Weighted clusters for the spin-1/2 ring-exchange model on the pendant-spin rutile net, J = (1, 1, 1, 1), K = 0.3

Spins 1/2 sit on the infinite rutile net with one extra site hanging from every site. Its 3D cell has twelve sites (A1, A2, B1 to B4, C1, C2, D1 to D4), and B1(1,−1,0) is B1 shifted by (1,−1,0) cells. Each cell's 18 bonds form four symmetry classes:
class 1, J₁ = 1: A1–B3, A1–B4, A2–B1(1,−1,0), A2–B2 (making three-site paths)
class 2, J₂ = 1: A1–B1, A1–B1(0,0,−1), A1–B2, A1–B2(0,0,−1), A2–B3(0,−1,0), A2–B3(0,−1,1), A2–B4(1,0,0), A2–B4(1,0,1) (making one-dimensional strands)
class 3, J₃ = 1: A1–C1, A2–C2 (to the pendant sites, making dimers)
class 4, J₄ = 1: B1–D1, B2–D2, B3–D3, B4–D4 (to the pendant sites, making dimers)
H = Σ J Sᵢ·Sⱼ + K Σ R counts each bond once, with K = 0.3 and ħ = 1. Each cell has a term R on the rings A1–B1–A1(0,0,1)–B2 and A2–B3(0,−1,1)–A2(0,0,1)–B4(1,0,1). It is the cyclic permutation of the four spins plus its inverse. Bound the ground-state energy per site, e.

Bounds are rounded outwards (lower ones down, upper ones up). Unless stated otherwise, gaps and percentages come from the printed numbers.

Let c₁, c₂, c₃, c₄ be the means of ⟨S·S⟩ over each class and r that of ⟨R⟩ over the rings. Then e = (1/3)c₁ + (2/3)c₂ + (1/6)c₃ + (1/3)c₄ + 0.05 r. One bond has S·S = −3/4, 1/4 at total spin 0, 1, with levels −0.75, 0.25. R lies between −2 and 2. Term by term, e ≥ −(3/2) × 0.75 − (1/6) × 0.6 = −1.2250.

Any state bounds e from above. These repeat a unit along the given cell vectors, perhaps with commuting or disjoint gates on top, so that interval arithmetic can evaluate them on the infinite lattice.
optimized unit | repeated by | e ≤
twelve unentangled spins | (1,0,0) (0,1,0) (0,0,1) | −0.375 + 10⁻⁶
one 14-site and one 10-site cluster | (1,0,0) (0,1,0) (0,0,2) | −0.4717
two 12-site clusters joined by three 4-site gates | (1,0,1) (1,0,−1) (0,1,1) | −0.4880

For Anderson's cluster bound, spread one cell's total couplings, 4 for c₁, 8 for c₂, 2 for c₃, 4 for c₄ and 0.6 for r, over the matching terms in a cluster, to make an operator W. Averaged over its symmetry copies, ⟨W⟩ = 12e in the ground state, so e ≥ λ/12 for its lowest eigenvalue λ. The weights can be tuned, and other terms added with weights that cancel over equivalent places, since neither changes that average. These are five of 38 clusters tried with tuned weights, each the best trade-off of bound and simplicity in its size range, except IV, picked as a weaker contrast:
I, a class-2 bond with seven of its nine neighbours: A1, B1, B2, A1(0,0,1), C1, D1, A2(−1,1,0), B3, B4
II, a class-2 bond with its nine neighbours: A1, B1, B2, A1(0,0,1), C1, D1, B1(0,0,−1), A2(−1,1,0), B3, B4, B2(0,0,−1)
III, a class-2 bond with its nine neighbours and two further sites: A1, B1, B2, A1(0,0,1), C1, D1, B1(0,0,−1), A2(−1,1,0), B3, B4, B2(0,0,−1), A1(0,0,−1), D2
IV, A1 with six of its seven neighbours and six further sites: A1, B3, B4, B1, B2, B1(0,0,−1), B2(0,0,−1), A1(0,0,1), A1(0,0,−1), D3, D4, C1(0,0,1), C1(0,0,−1)
V, a class-2 bond with its nine neighbours and three further sites: A1, B1, B2, A1(0,0,1), C1, D1, B1(0,0,−1), A2(−1,1,0), B3, B4, B2(0,0,−1), A1(0,0,−1), D2, D1(0,0,−1)

The table has certified lower bounds on e, with the number of free weights in brackets. The gap is from a row's best bound to the best trial state's energy, relative to 0.5005, that state's depth below the infinite-temperature energy 0.0125.
cluster | sites | bonds by class | equal weights | tuned weights | added pair terms | added four-site terms | gap | seconds
I | 9 | 3+4+1+1 | −0.6181 | −0.5690 (4) | −0.5661 (8) | −0.5656 (49) | 16% | 0.3
II | 11 | 3+6+1+1 | −0.6065 | −0.5552 (6) | −0.5434 (19) | not run | 11% | 0.3
III | 13 | 3+8+1+2 | −0.5895 | −0.5467 (10) | −0.5377 (36) | not run | 9.9% | 4
IV | 13 | 2+8+2+2 | −0.6138 | −0.6130 (1) | none free | none free | 25% | 0.5
V | 14 | 3+8+1+3 | −0.5946 | −0.5445 (11) | −0.5353 (45) | not run | 9.5% | 8
On V, tuned weights close 47% of the gap from −0.5946 and added pair terms 8.6%. The 11 sites of II beat the 13 of IV by 0.0696.

Number the sites of V from 1 to 14. Each row's terms share its weight evenly.
for | terms | equal weight | mean in a ground state of that W | tuned weight
c₁ | 1–9, 1–10 | 8/3 | −0.338 | 2.52
c₁ | 2–8 | 4/3 | −0.448 | 1.48
c₂ | 1–2 | 1 | −0.183 | 2.62
c₂ | 1–3 | 1 | −0.167 | 1.49
c₂ | 1–7 | 1 | −0.076 | 1.43
c₂ | 1–11 | 1 | −0.149 | 0.86
c₂ | 2–4 | 1 | −0.302 | 1.25
c₂ | 3–4 | 1 | −0.347 | 0.26
c₂ | 7–12 | 1 | −0.214 | 0.14
c₂ | 11–12 | 1 | −0.649 | −0.05
c₃ | 1–5 | 2 | −0.485 | 2
c₄ | 2–6 | 4/3 | −0.448 | 2.91
c₄ | 3–13 | 4/3 | −0.593 | 0.59
c₄ | 7–14 | 4/3 | −0.687 | 0.5
r | 1–2–4–3 | 0.3 | −0.321 | 0.4
r | 12–7–1–11 | 0.3 | −0.606 | 0.2
Equal weights let c₂ be −0.649 on 11–12 but −0.076 on the equivalent 1–7. Tuning gives these two terms the weights −0.050 and 1.4, and both means become −0.259 in a mixture of the tuned W's lowest states. For total Sᶻ = 0, 1, 2, 3, 4, W's lowest levels are −6.5341, −6.5323, −6.4199, −6.2003, −5.8032, and no other sector goes below the least of them. With these rounded weights, interval Cholesky factorization proves W ≥ −6.5342, so e ≥ −0.5446. The table's −0.5445 comes from a separate certificate, with the weights tuned to seven decimals.

That optimum still tells apart operators that the lattice makes equivalent. Added terms equalize the sets (a), (b) and (c) in turn, each the best of up to four tried, using seven of the 34 further free weights.
set | added terms | mean just before its turn | weight
(a) | S·S on 2–12 | −0.135 | 0.35
(a) | S·S on 3–12 | −0.187 | −0.1
(a) | S·S on 4–7 | −0.216 | −0.07
(a) | S·S on 4–11 | −0.345 | −0.18
(b) | S·S on 2–13 | −0.140 | 0.49
(b) | S·S on 3–6 | −0.205 | −0.31
(b) | S·S on 11–14 | −0.336 | −0.18
(c) | S·S on 4–9, 4–10 | −0.351 | −0.2
(c) | S·S on 7–8 | −0.216 | 0.31
(c) | S·S on 9–12, 10–12 | −0.309 | −0.11
The 16 earlier weights are now 2.38, 1.62, 2.5, 1.25, 1.42, 1.02, 1.3, 0.18, 0.29, 0.04, 2, 3.01, 0.35, 0.64, 0.38, 0.22. With this rounding, W ≥ −6.4501, so e ≥ −0.5376, a gain of 0.007. With unrounded weights, the three steps bring 42%, 36% and 22% of the gain. The table's −0.5353 comes from a separate certificate, with all 45 free weights tuned to seven decimals.

The best lower bound is the table's entry for V with added pair terms, whose certificate isn't printed. So −0.5353 ≤ e ≤ −0.4880, which is 0.1130 to 0.1603 below the unentangled state's −0.375.
uncertified mean | optimum of cluster V | best trial state | difference × coefficient in e
c₁ | −0.2993 | −0.2224 | 0.0256
c₂ | −0.2492 | −0.2439 | 0.0035
c₃ | −0.4185 | −0.4058 | 0.0021
c₄ | −0.5458 | −0.5312 | 0.0049
r | −0.3530 | −0.1319 | 0.0111
The last column adds up to 0.0472, which differs from cluster V's gap of 0.0473 owing to rounding.

Retuning cluster III, without added terms, at other values of K gives these bounds, beside some of its uncertified means:
K | e ≥ | r
−0.3 | −0.5522 | 0.42
−0.1 | −0.5419 | 0.19
0.1 | −0.5398 | −0.07
0.5 | −0.5625 | −0.60
0.7 | −0.5863 | −0.81
1.1 | −0.6509 | −1.10
Used as a trial state at another K, the original ground state has energy e + ((1/6)r)(K − 0.3), which can't be below that row's bound. Since e ≤ −0.4880, K = 1.1 gives r ≥ (−0.6509 + 0.4880)/(2/15) ≥ −1.222 and K = −0.3 gives r ≤ (−0.5522 + 0.4880)/(−0.1) ≤ 0.642.